Local energies for the quantum dimer model on a graph of eight sites and 21 bonds

The bonds ⟨ij⟩ are 1–2, 1–3, 1–4, 1–5, 1–6, 2–3, 2–5, 2–6, 2–7, 3–4, 3–6, 3–7, 4–5, 4–6, 4–7, 4–8, 5–6, 5–7, 5–8, 6–7, 7–8. The states are the coverings of all sites by disjoint bonds. Each way of re-pairing two dimers has amplitude −t, and adds v to the energy of the covering that allows it. Enclose the lowest eigenvalue E₀ for
  (a) t = 1; v = −3
  (b) t = 2; v = −1
  (c) t = 2; v = 1

Bounds are rounded outwards (lower ones down, upper ones up). Percentages come from the rounded numbers as printed.

(a) No off-diagonal element is positive, so by Perron–Frobenius some ground state is nonnegative and has every symmetry. Up to the site permutations (1 2 3)(4 5 7) and (1 2)(4 7), the amplitudes (with their weights) are ψ₁ on [1–2 3–4 5–6 7–8] (6), ψ₂ on [1–2 3–4 5–8 6–7] (6), ψ₃ on [1–2 3–6 4–5 7–8] (6), ψ₄ on [1–2 3–6 4–7 5–8] (3), ψ₅ on [1–4 2–5 3–6 7–8] (6), ψ₆ on [1–4 2–7 3–6 5–8] (3). The weight w counts the configurations that share an amplitude. H is symmetric for the squared norm Σ wψ², and ⟨H⟩ = Σ wψ(Hψ)/Σ wψ². On the amplitudes, H acts as
  (Hψ)₁ = −19ψ₁ − 2ψ₂ − ψ₃ − ψ₅ − ψ₆
  (Hψ)₂ = −2ψ₁ − 16ψ₂ − ψ₄ − ψ₅
  (Hψ)₃ = −ψ₁ − 20ψ₃ − 2ψ₄ − ψ₅
  (Hψ)₄ = −2ψ₂ − 4ψ₃ − 21ψ₄ − ψ₆
  (Hψ)₅ = −ψ₁ − ψ₂ − ψ₃ − 15ψ₅ − 2ψ₆
  (Hψ)₆ = −2ψ₁ − ψ₄ − 4ψ₅ − 21ψ₆
The row sums are −24, −20, −24, −28, −20, −28, so E₀ ≥ −28 (Gershgorin).

For any positive ψ, the lowest level is a weighted average of the entry-by-entry ratios Hψ/ψ, as the overlap of ψ with that nonnegative ground state shows. So the least ratio is a lower bound (Barta), while ⟨H⟩ is an upper bound. ψ = (3, 2, 4, 6, 2, 5) gives Hψ = (−72, −46, −97, −151, −49, −125), with ratios of about −24, −23, −24.25, −25.17, −24.5, −25. The least gives E₀ ≥ −151/6 ≥ −25.1667, and ⟨H⟩ = (−1296 − 552 − 2328 − 2718 − 588 − 1875)/(54 + 24 + 96 + 108 + 24 + 75) = −3119/127 ≤ −24.5590.

ψ = (8, 5, 11, 19, 6, 16) gives Hψ = (−195, −121, −272, −469, −146, −395), with ratios of about −24.375, −24.2, −24.73, −24.68, −24.33, −24.69. The least gives E₀ ≥ −272/11 ≥ −24.7273, and ⟨H⟩ = (−9360 − 3630 − 17952 − 26733 − 5256 − 18960)/(384 + 150 + 726 + 1083 + 216 + 768) ≤ −24.6140.

ψ = (29, 18, 43, 74, 22, 61) gives Hψ = (−713, −442, −1059, −1823, −542, −1501), with ratios of about −24.59, −24.56, −24.63, −24.64, −24.64, −24.61. The least gives E₀ ≥ −271/11 ≥ −24.6364, and ⟨H⟩ = (−124062 − 47736 − 273222 − 404706 − 71544 − 274683)/(5046 + 1944 + 11094 + 16428 + 2904 + 11163) ≤ −24.6187.

Hence −24.6364 ≤ E₀ ≤ −24.6187, a gap of 0.49% of the trial energy's depth below the best unsymmetrized configuration (at −21). Numerically (uncertified) E₀ ≈ −24.6188, so the lower bound has over 99% of the slack.

(b) Now
  (Hψ)₁ = −8ψ₁ − 4ψ₂ − 2ψ₃ − 2ψ₅ − 2ψ₆
  (Hψ)₂ = −4ψ₁ − 7ψ₂ − 2ψ₄ − 2ψ₅
  (Hψ)₃ = −2ψ₁ − 10ψ₃ − 4ψ₄ − 2ψ₅
  (Hψ)₄ = −4ψ₂ − 8ψ₃ − 7ψ₄ − 2ψ₆
  (Hψ)₅ = −2ψ₁ − 2ψ₂ − 2ψ₃ − 5ψ₅ − 4ψ₆
  (Hψ)₆ = −4ψ₁ − 2ψ₄ − 8ψ₅ − 7ψ₆
The row sums are −18, −15, −18, −21, −15, −21, so E₀ ≥ −21.

ψ = (5, 4, 5, 6, 4, 6) gives Hψ = (−86, −68, −92, −110, −72, −106), with ratios of about −17.2, −17, −18.4, −18.33, −18, −17.67. The least gives E₀ ≥ −92/5 = −18.4, and ⟨H⟩ = (−2580 − 1632 − 2760 − 1980 − 1728 − 1908)/(150 + 96 + 150 + 108 + 96 + 108) = −1049/59 ≤ −17.7796.

ψ = (10, 8, 12, 14, 9, 13) gives Hψ = (−180, −142, −214, −252, −157, −231), with ratios of about −18, −17.75, −17.83, −18, −17.44, −17.77. The least gives E₀ ≥ −18, and ⟨H⟩ = (−10800 − 6816 − 15408 − 10584 − 8478 − 9009)/(600 + 384 + 864 + 588 + 486 + 507) ≤ −17.8171.

ψ = (42, 33, 50, 59, 36, 53) gives Hψ = (−746, −589, −892, −1051, −642, −945), with ratios of about −17.76, −17.85, −17.84, −17.81, −17.83, −17.83. The least gives E₀ ≥ −589/33 ≥ −17.8485, and ⟨H⟩ = (−187992 − 116622 − 267600 − 186027 − 138672 − 150255)/(10584 + 6534 + 15000 + 10443 + 7776 + 8427) ≤ −17.8198.

Hence −17.8485 ≤ E₀ ≤ −17.8198, a gap of 0.27% of the trial energy's depth below the best unsymmetrized configuration (at −7). Numerically E₀ ≈ −17.8200, so the lower bound has over 99% of the slack.

(c) Now
  (Hψ)₁ = 4ψ₁ − 4ψ₂ − 2ψ₃ − 2ψ₅ − 2ψ₆
  (Hψ)₂ = −4ψ₁ + 3ψ₂ − 2ψ₄ − 2ψ₅
  (Hψ)₃ = −2ψ₁ + 2ψ₃ − 4ψ₄ − 2ψ₅
  (Hψ)₄ = −4ψ₂ − 8ψ₃ + 7ψ₄ − 2ψ₆
  (Hψ)₅ = −2ψ₁ − 2ψ₂ − 2ψ₃ + 5ψ₅ − 4ψ₆
  (Hψ)₆ = −4ψ₁ − 2ψ₄ − 8ψ₅ + 7ψ₆
The row sums are −6, −5, −6, −7, −5, −7, so E₀ ≥ −7.

ψ = (16, 15, 17, 18, 15, 17) gives Hψ = (−94, −85, −100, −104, −89, −101), with ratios of about −5.875, −5.67, −5.88, −5.78, −5.93, −5.94. The least gives E₀ ≥ −101/17 ≥ −5.9412, and ⟨H⟩ = (−9024 − 7650 − 10200 − 5616 − 8010 − 5151)/(1536 + 1350 + 1734 + 972 + 1350 + 867) ≤ −5.8459.

ψ = (76, 70, 81, 85, 72, 82) gives Hψ = (−446, −408, −474, −497, −422, −476), with ratios of about −5.87, −5.83, −5.85, −5.85, −5.86, −5.80. The least gives E₀ ≥ −223/38 ≥ −5.8685, and ⟨H⟩ = (−203376 − 171360 − 230364 − 126735 − 182304 − 117096)/(34656 + 29400 + 39366 + 21675 + 31104 + 20172) ≤ −5.8468.

Hence −5.8685 ≤ E₀ ≤ −5.8468, a gap of 0.20% of the trial energy's depth below the best unsymmetrized configuration (at 5). Numerically E₀ ≈ −5.8469, so the lower bound has over 99% of the slack.